Weighted clusters for the spin-1 Heisenberg model on a four-coordinated tetragonal net, J = (1, −0.2)

Spins 1 sit on an infinite four-coordinated tetragonal net. Its 3D cell has eight sites (A1 to A8), and A5(1,0,0) is A5 shifted by (1,0,0) cells. Each cell's 16 bonds form two symmetry classes:
class 1, J₁ = 1: A1–A5, A1–A5(1,0,0), A2–A3, A2–A3(0,−1,0), A4–A6, A4–A6(1,0,0), A7–A8, A7–A8(0,1,0) (making chains)
class 2, J₂ = −0.2: A1–A2, A1–A2(0,1,−1), A3–A4, A3–A4(−1,1,−1), A5–A7, A5–A7(0,0,−1), A6–A8, A6–A8(1,0,1) (making chains)
H = Σ J Sᵢ·Sⱼ counts each bond once, with ħ = 1. Bound the ground-state energy per site, e.

Bounds are rounded outwards (lower ones down, upper ones up), and a tiny safety margin can shift even round values. Gaps and percentages come from the printed numbers.

Let c₁, c₂ be the means of ⟨S·S⟩ over each class. Then e = c₁ − 0.2 c₂. Adding angular momenta shows −c₂ ≥ −1 on a bond and 2c₁ ≥ −3 on a two-arm star (A1, A5, A5(1,0,0)). Multiplying by 0.2 and 0.5 and summing gives e ≥ −1.7000.

Any state bounds e from above. These repeat a unit along the given cell vectors, perhaps with commuting or disjoint gates on top, so that interval arithmetic can evaluate them on the infinite lattice.
optimized unit | repeated by | e ≤
eight unentangled spins | (1,0,0) (0,1,0) (0,0,1) | −1.2 + 10⁻⁶
eight spins with 16 commuting gates exp(−iθSᶻSᶻ), one a bond, in local axes | (1,0,0) (0,1,0) (0,0,1) | −1.4344
four 6-site clusters | (2,−1,0) (1,0,1) (0,1,−1) | −1.4285
four 6-site clusters joined by four 3-site gates | (1,0,1) (1,−1,0) (0,2,−1) | −1.4784

For Anderson's cluster bound, spread one cell's total couplings, 8 for c₁ and −1.6 for c₂, over the matching terms in a cluster, to make an operator W. Averaged over its symmetry copies, ⟨W⟩ = 8e in the ground state, so e ≥ λ/8 for its lowest eigenvalue λ. The weights can be tuned, and other terms added with weights that cancel over equivalent places, since neither changes that average. These are five of 35 clusters tried with tuned weights, each the best trade-off of bound and simplicity in its size range, except IV, picked as a weaker contrast:
I, A1 with two of its four neighbours and two further sites: A1, A5, A5(1,0,0), A7(1,0,0), A7(0,0,−1)
II, a class-2 bond with four of its six neighbours: A1, A2, A3, A5, A3(0,−1,0), A5(1,0,0)
III, a class-2 bond with four of its six neighbours and two further sites: A1, A2, A3, A5, A3(0,−1,0), A5(1,0,0), A1(−1,0,0), A2(0,1,0)
IV, an octagon: A1, A2, A3, A4(−1,1,−1), A6(−1,1,−1), A8(0,1,0), A7, A5
V, a class-2 bond with its six neighbours and two further sites: A1, A2, A3, A5, A3(0,−1,0), A5(1,0,0), A1(0,−1,1), A2(0,1,−1), A1(−1,0,0), A2(0,1,0)

The table has certified lower bounds on e, with the number of free weights in brackets. The gap is from a row's best bound to the best trial state's energy, relative to that energy's magnitude, 1.4784.
cluster | sites | bonds by class | equal weights | tuned weights | added pair terms | added four-site terms | gap | seconds
I | 5 | 2+2 | −1.6579 | none free | none free | none free | 12% | <0.1
II | 6 | 4+1 | −1.6029 | −1.6029 (1) | −1.6029 (2) | none free | 8.4% | <0.1
III | 8 | 6+1 | −1.6464 | −1.5924 (2) | −1.5920 (6) | none free | 7.7% | 0.8
IV | 8 | 4+4 | −2.0258 | −2.0258 (1) | −2.0258 (2) | none free | 37% | 0.3
V | 10 | 6+3 | −1.6327 | −1.5798 (3) | −1.5712 (12) | not run | 6.3% | 27
On V, tuned weights close 34% of the gap from −1.6327 and added pair terms 5.6%. The 6 sites of II beat the 8 of IV by 0.4229.

Number the sites of V from 1 to 10. Each row's terms share its weight evenly.
for | terms | equal weight | mean in a ground state of that W | tuned weight
c₁ | 1–4, 2–3 | 8/3 | −1.145 | 3.9
c₁ | 1–6, 2–5 | 8/3 | −1.622 | 2.8
c₁ | 3–10, 4–9 | 8/3 | −1.712 | 1.3
c₂ | 1–2 | −8/15 | 0.533 | −1.2
c₂ | 1–8, 2–7 | −16/15 | 0.782 | −0.4
Equal weights let c₁ be −1.712 on 3–10 but −1.145 on the equivalent 1–4. Tuning gives these two terms the weights 0.65 and 2.0, and both means become −1.446 in a mixture of the tuned W's lowest states. For total Sᶻ = 0, 1, 2, 3, 4, W's lowest levels are −12.6385, −12.6385, −12.6385, −12.3089, −11.8005, and no other sector goes below the least of them. With these rounded weights, interval Cholesky factorization proves W ≥ −12.6386, so e ≥ −1.5799. The table's −1.5798 comes from a separate certificate, with the weights tuned to seven decimals.

That optimum still tells apart operators that the lattice makes equivalent. Added terms equalize the set below, the best of up to four tried, using one of the nine further free weights.
added terms | mean beforehand | weight
S·S on 1–3, 2–4 | −0.672 | 0.6
S·S on 5–7, 6–8 | −0.896 | −0.6
The five earlier weights are now 3.9, 2.5, 1.6, −0.3, −1.3. With this rounding, W ≥ −12.5729, so e ≥ −1.5717, a gain of 0.0082. The table's −1.5712 comes from a separate certificate, with all twelve free weights tuned to seven decimals.

The best lower bound is the table's entry for V with added pair terms, whose certificate isn't printed. So −1.5712 ≤ e ≤ −1.4784, which is 0.2784 to 0.3712 below the unentangled state's −1.2. Quantum Monte Carlo on 1152 sites at temperature 1/20 gives an uncertified −1.4860 ± 0.0004, 92% of the way from the lower bound to the upper.
uncertified mean | optimum of cluster V | best trial state | difference × coefficient in e
c₁ | −1.4426 | −1.3460 | 0.0966
c₂ | 0.6425 | 0.6624 | −0.0040
The last column adds up to 0.0926, which differs from cluster V's gap of 0.0928 owing to rounding.

Retuning cluster III, without added terms, at other values of J₂ gives these bounds, beside its uncertified means:
J₂ | e ≥ | c₁ | c₂
−0.8 | −2.1171 | −1.36 | 0.94
−0.6 | −1.9310 | −1.38 | 0.92
−0.4 | −1.7527 | −1.41 | 0.86
0 | −1.5001 | −1.50 | 0.00
0.2 | −1.6147 | −1.42 | −0.96
0.6 | −2.1136 | −1.25 | −1.43
Used as a trial state at another J₂, the original ground state has energy e + (c₂)(J₂ + 0.2), which can't be below that row's bound. Since e ≤ −1.4784, J₂ = 0 gives c₂ ≥ (−1.5001 + 1.4784)/0.2 ≥ −0.109.